Density-matrix conditions for a C₁₀H₁₀ cation with one square in the Pariser–Parr–Pople model

The neutral parent is C₁₀H₁₀, with the SMILES [CH2]C=C1C(=C)C(C=C)=C1[CH2]. Its 10 carbons, numbered in that order, have one π orbital each, and the 10 bonds are 1–2–3–4–5, 6–7–8, 9–10, 3–9, 4–6 and 6–9. The Hamiltonian is H = −t Σ hᵢⱼ + U Σ nᵢ↑nᵢ↓ + Σ Vᵢⱼ(nᵢ − 1)(nⱼ − 1), where hᵢⱼ = Σσ (c†ᵢσ cⱼσ + h.c.) hops along a bond. Here t = 2.4 eV and U = 11.13 eV. The geometry is idealized as flat, with bonds of 1.4 Å, regular rings, radial bonds from the rings and 120° angles in the chains; 1–2–3–4 and 9–6–7–8 are trans. The last sum has each pair of atoms once. At r Å apart, Vᵢⱼ is the Mataga–Nishimoto form U/(1 + Ur/14.4) rounded to 0.01 eV, which at the shortest distances gives 5.35 eV at 1.40 Å, 4.40 eV at 1.98 Å and 3.87 eV at 2.425 Å.

We bound E₀, the lowest energy of this finite lattice model with nine π electrons and any spin, by minimizing ⟨H⟩ under conditions that every two-electron density matrix obeys. The dual solutions are verified in interval arithmetic.

Bounds are rounded outwards (lower ones down, upper ones up). Gaps, gains and their percentages come from the printed numbers.

The Hückel levels are ±5.879, ±3.394, ±2.400 (twice) and 0 (twice) eV, so nine free electrons leave an open shell, with one in the two orbitals at 0 eV. The best determinant found gives E₀ ≤ −17.361 eV and a Lanczos vector of spin 1/2 over 52,920 determinants gives E₀ ≤ −19.383 eV, a correlation energy of 2.022 eV.

Averaged over spin rotations and the symmetry (1↔8, 2↔7, 3↔6, 4↔9, 5↔10), the one- and two-electron density matrices have 1355 distinct entries, which fix ⟨H⟩ and are tied by ⟨Σnᵢ⟩ = 9 and ⟨c†c(Σnᵢ − 9)⟩ = 0. Condition D asks for ⟨A†A⟩ ≥ 0 for every combination A of products cc, which gives blocks of 55 singlet and 45 triplet pairs. Alone, it lets all 36 electron pairs take the ground state of two electrons with the one-body terms divided by 8, after the products of charges are expanded. That energy is at least −6.4233 eV for a singlet and −6.4193 eV for a triplet, so E₀ ≥ 163.52 + 36×(−6.4233) = −67.7188 eV. This puts 5.13 electrons in one orbital.

Q does the same for c†c†, and G for c†c less a constant, with 100 charge and 100 spin operators. T1 and T2 ask for ⟨A†A + AA†⟩ ≥ 0 with A made of ccc or of c†cc, in which three-electron terms cancel. Here their terms lie on at most two atoms or on one of the 14 connected triples. Symmetry splits the blocks further.

conditions | largest block | seconds | E₀ ≥ | gap/correlation energy
DQ | 30 | 2.5 | −36.106 | 827%
DG | 50 | 6.9 | −20.601 | 60%
DQG | 50 | 7.6 | −20.438 | 52%
DQG + T1 | 59 | 9.1 | −20.167 | 39%
DQG + T2 terms within a bond | 50 | 7.7 | −20.438 | 52%
DQG + T2 terms on any two atoms | 140 | 11 | −20.278 | 44%
DQG + T1 + T2 | 182 | 22 | −20.000 | 31%

The optima found violate the missing conditions by these lowest eigenvalues, for A with a unit vector of coefficients over distinct products of spin orbitals.

optimum | Q (singlet, triplet) | G (charge, spin) | T1 (spin ½, 3/2) | T2 (spin ½, 3/2)
D | −3.3, −3.3 | −15, −18 | −3.2, −1.3 | −11, −11
DQ | imposed | −3.4, −2.3 | −0.50, −0.43 | −3.4, −1.3
DG | −0.066, −0.011 | imposed | −0.042, −0.014 | −0.051, −0.017
DQG | imposed | imposed | −0.019, −0.011 | −0.026, −0.016
DQG + T1 | imposed | imposed | imposed | −0.022, −0.011

A most violated T2 operator at the DQG optimum has 1%, 92% and 7% of its weight on one, two and three atoms. Of the 0.438 eV that T1 and T2 gain together, T1 alone brings 62% and T2 within bonds 0%. Taking one block out of DQG lowers its unrounded bound (in eV) by 9.458 for G's charge block, 0.599 for D's singlets, 0.495 for G's spin block, 0.144 for Q's singlets, 0.015 for D's triplets and 0.008 for Q's triplets. Some of the uncertified optimal moments compare with the symmetry-averaged trial state's as follows.

moment | DQ | DQG | all five | trial state
⟨n₁⟩ | 0.956 | 0.863 | 0.863 | 0.900
⟨n₂⟩ | 0.952 | 0.936 | 0.948 | 0.961
⟨n₃⟩ | 0.920 | 0.879 | 0.879 | 0.919
⟨n₄⟩ | 0.814 | 0.962 | 0.963 | 0.943
⟨n₅⟩ | 0.859 | 0.860 | 0.848 | 0.777
⟨n₁↑n₁↓⟩ | 0.0002 | 0.054 | 0.062 | 0.072
⟨n₂↑n₂↓⟩ | 0.000 | 0.127 | 0.139 | 0.145
⟨n₃↑n₃↓⟩ | 0.0004 | 0.087 | 0.109 | 0.132
⟨n₄↑n₄↓⟩ | 0.0003 | 0.141 | 0.155 | 0.160
⟨n₅↑n₅↓⟩ | 0.0002 | 0.050 | 0.054 | 0.052
⟨h₁₂⟩ | 0.090 | 1.370 | 1.377 | 1.384
⟨h₂₃⟩ | 0.113 | 1.022 | 1.046 | 1.042
⟨h₃₄⟩ | 0.136 | 0.759 | 0.777 | 0.734
⟨h₃₉⟩ | 0.227 | 0.761 | 0.775 | 0.733
⟨h₄₅⟩ | 0.316 | 1.331 | 1.337 | 1.438
⟨S₁·S₂⟩ | −0.0002 | −0.384 | −0.364 | −0.367
⟨S₂·S₃⟩ | 0.000 | −0.209 | −0.198 | −0.195
⟨S₃·S₄⟩ | −0.001 | −0.117 | −0.109 | −0.071
⟨S₃·S₉⟩ | −0.001 | −0.117 | −0.108 | −0.071
natural occupation 4 | 1.000 | 1.815 | 1.822 | 1.815
natural occupation 5 | 1.000 | 0.605 | 0.612 | 0.987
natural occupation 6 | 1.000 | 0.559 | 0.530 | 0.194

As the electron number N varies, the first three rungs give these lower bounds.

N | best determinant | trial spin | E₀ ≤ | DQ | DG | DQG | last gap/correlation energy
8 | −15.987 | 0 | −18.173 | −28.570 | −18.835 | −18.696 | 24%
9 | −17.361 | 1/2 | −19.383 | −36.106 | −20.601 | −20.438 | 52%
10 | −15.335 | 1 | −17.035 | −40.131 | −17.826 | −17.712 | 40%
11 | −6.231 | 1/2 | −8.253 | −24.976 | −10.006 | −9.308 | 52%
12 | 6.273 | 0 | 4.087 | −6.310 | 2.451 | 3.564 | 24%